Certifying the spin gap of a 10-site piece of the triangular lattice in the Hubbard model

The sites, with one orbital each, lie on a triangular grid:

   1
 2   3   4
   5       6   7
     8   9  10

The 14 nearest-neighbour bonds are 1–2–3–4, 6–7, 8–9–10, 1–3, 2–5, 3–5, 4–6, 5–8, 6–9, 6–10 and 7–10. The Hamiltonian is H = −t Σ hᵢⱼ + U Σ nᵢ↑nᵢ↓, where hᵢⱼ = Σσ (c†ᵢσ cⱼσ + h.c.) hops along a bond. Here t = 1 and U = 2, so energies are in units of t.

For six electrons in this finite lattice model, E(S) is the lowest energy with total spin S. Which spin lies lowest, and by how much?

Bounds are rounded outwards (lower ones down, upper ones up). Gaps and percentages come from the rounded numbers.

The one-electron levels are −2.9387, −2.5616, −1.1316, −0.4582, 0, 0.7608, 1, 1.5616, 1.5702 and 2.1975, so six free electrons close a shell below a gap of 0.6734. Site by site, the frontier orbitals are (0.21, 0.03, 0.20, 0.36, −0.37, 0.20, 0.21, −0.65, −0.37, 0.03) at −1.1316 and (0.34, 0.32, −0.16, −0.69, −0.04, −0.16, 0.34, −0.18, −0.04, 0.32) at −0.4582.

S | multiplets | free electrons | E(S) ≤ (numerical eigenvector)
0 | 4,950 | −13.26 | −11.702
1 | 6,930 | −12.59 | −11.362
2 | 2,310 | −10.03 | −9.246
3 | 210 | −6.33 | −6.329

The trial states suggest Δ = E(1) − E(0) ≈ 0.340, but a positive lower bound on Δ needs a lower bound on E(1) above −11.702. We minimize ⟨H⟩ over moments for which ⟨A†B⟩ is a positive semidefinite matrix, and verify the dual solution in interval arithmetic. The sector enters as ⟨A†Z⟩ = 0 for Z = Σnᵢ − 6 and the total Sᶻ − S and S⁺, which annihilate a multiplet's top state. Moments are averaged over the symmetry (1↔7, 2↔10, 3↔6, 5↔9). Rung 0 draws A and B from 1, cᵢσ, nᵢ, nᵢ↑nᵢ↓, cᵢ↑cᵢ↓ and the spins Sᵢ, and each later rung adds a family, all together with adjoints, spin-rotated images and i ↔ j.

rung | added | moments | seconds | E(0) ≥ | E(1) ≥ | Δ ≥ | Δ ≤
0 | – | 183 and 331 | 0.09 | −13.264 | −12.591 | −0.889 | 1.902
1 | nᵢ↓cᵢ↑ on the 10 sites | 254 and 473 | 0.2 | −12.039 | −11.541 | 0.161 | 0.677
2 | Sᶻᵢcⱼ↑ + S⁻ᵢcⱼ↓ on the 14 bonds | 642 and 1290 | 1.5 | −11.813 | −11.433 | 0.269 | 0.451
3 | Sᶻᵢcₖ↑ + S⁻ᵢcₖ↓ on the 14 pairs i, k two bonds apart | 1317 and 2798 | 11 | −11.755 | −11.406 | 0.296 | 0.393
4 | c†ᵢσ cⱼσ′ and cᵢσ cⱼσ′ on the 14 bonds | 1692 and 3805 | 22 | −11.752 | −11.399 | 0.303 | 0.390

Rung 1 is the first to prove Δ > 0, and the last bracket is 26% as wide as the expected gap. For the other spins, rung 0 without the condition on S⁺ gives E(S) ≥ −10.029 for all S ≥ 2. So the ground state is a singlet, and these bounds put every other spin at least 0.303 higher. The differences of each rung's two lower bounds, 0.498, 0.380, 0.349 and 0.353 from rung 1 on, are only estimates. At rung 2, a rotation-invariant mixture with only ⟨S²⟩ ≥ 2 has 642 moments and gives E(1) ≥ −11.813, a loss of 0.380. Keeping Sᶻ = 1 but dropping the condition on S⁺ gives −11.433, with no loss at these digits.

Some uncertified moments at rung 4, beside the symmetry-averaged trial states', are:

moment | S = 0, optimum | S = 0, trial | S = 1, optimum | S = 1, trial
⟨Sᶻ₁⟩ | 0.000 | 0.000 | 0.084 | 0.082
⟨Sᶻ₂⟩ | 0.000 | 0.000 | 0.037 | 0.036
⟨Sᶻ₃⟩ | 0.000 | 0.000 | 0.024 | 0.021
⟨Sᶻ₄⟩ | 0.000 | 0.000 | 0.338 | 0.346
⟨Sᶻ₅⟩ | 0.000 | 0.000 | 0.061 | 0.059
⟨Sᶻ₈⟩ | 0.000 | 0.000 | 0.250 | 0.258
⟨h₁₂⟩ | 0.879 | 0.874 | 1.039 | 1.045
⟨h₁₃⟩ | 1.033 | 1.048 | 0.870 | 0.875
⟨h₂₃⟩ | 1.107 | 1.121 | 1.044 | 1.054
⟨h₂₅⟩ | 0.899 | 0.893 | 0.867 | 0.867
⟨h₃₄⟩ | 0.746 | 0.733 | 0.720 | 0.711
⟨h₃₅⟩ | 0.667 | 0.654 | 0.853 | 0.858
⟨h₅₈⟩ | 1.112 | 1.138 | 0.775 | 0.766
electrons per orbital at −1.1316 | 1.839 | 1.893 | 1.007 | 0.995
electrons per orbital at −0.4582 | 0.124 | 0.067 | 0.984 | 0.993
electrons per orbital at 0.0000 | 0.031 | 0.021 | 0.025 | 0.012
electrons per orbital at 0.7608 | 0.020 | 0.024 | 0.010 | 0.011

For other values of U the first rungs give these lower bounds on Δ.

U | E(0) ≤ | E(1) ≤ | difference | rung 1 | rung 2
−8 | −27.994 | −23.149 | 4.845 | 3.012 | 3.456
−2 | −15.657 | −14.392 | 1.265 | 0.941 | 1.066
1 | −12.392 | −11.913 | 0.479 | 0.422 | 0.455
4 | −10.733 | −10.552 | 0.181 | −0.278 | 0.013
8 | −9.704 | −9.633 | 0.071 | −0.827 | −0.234
16 | −8.897 | −8.867 | 0.030 | −1.318 | −0.406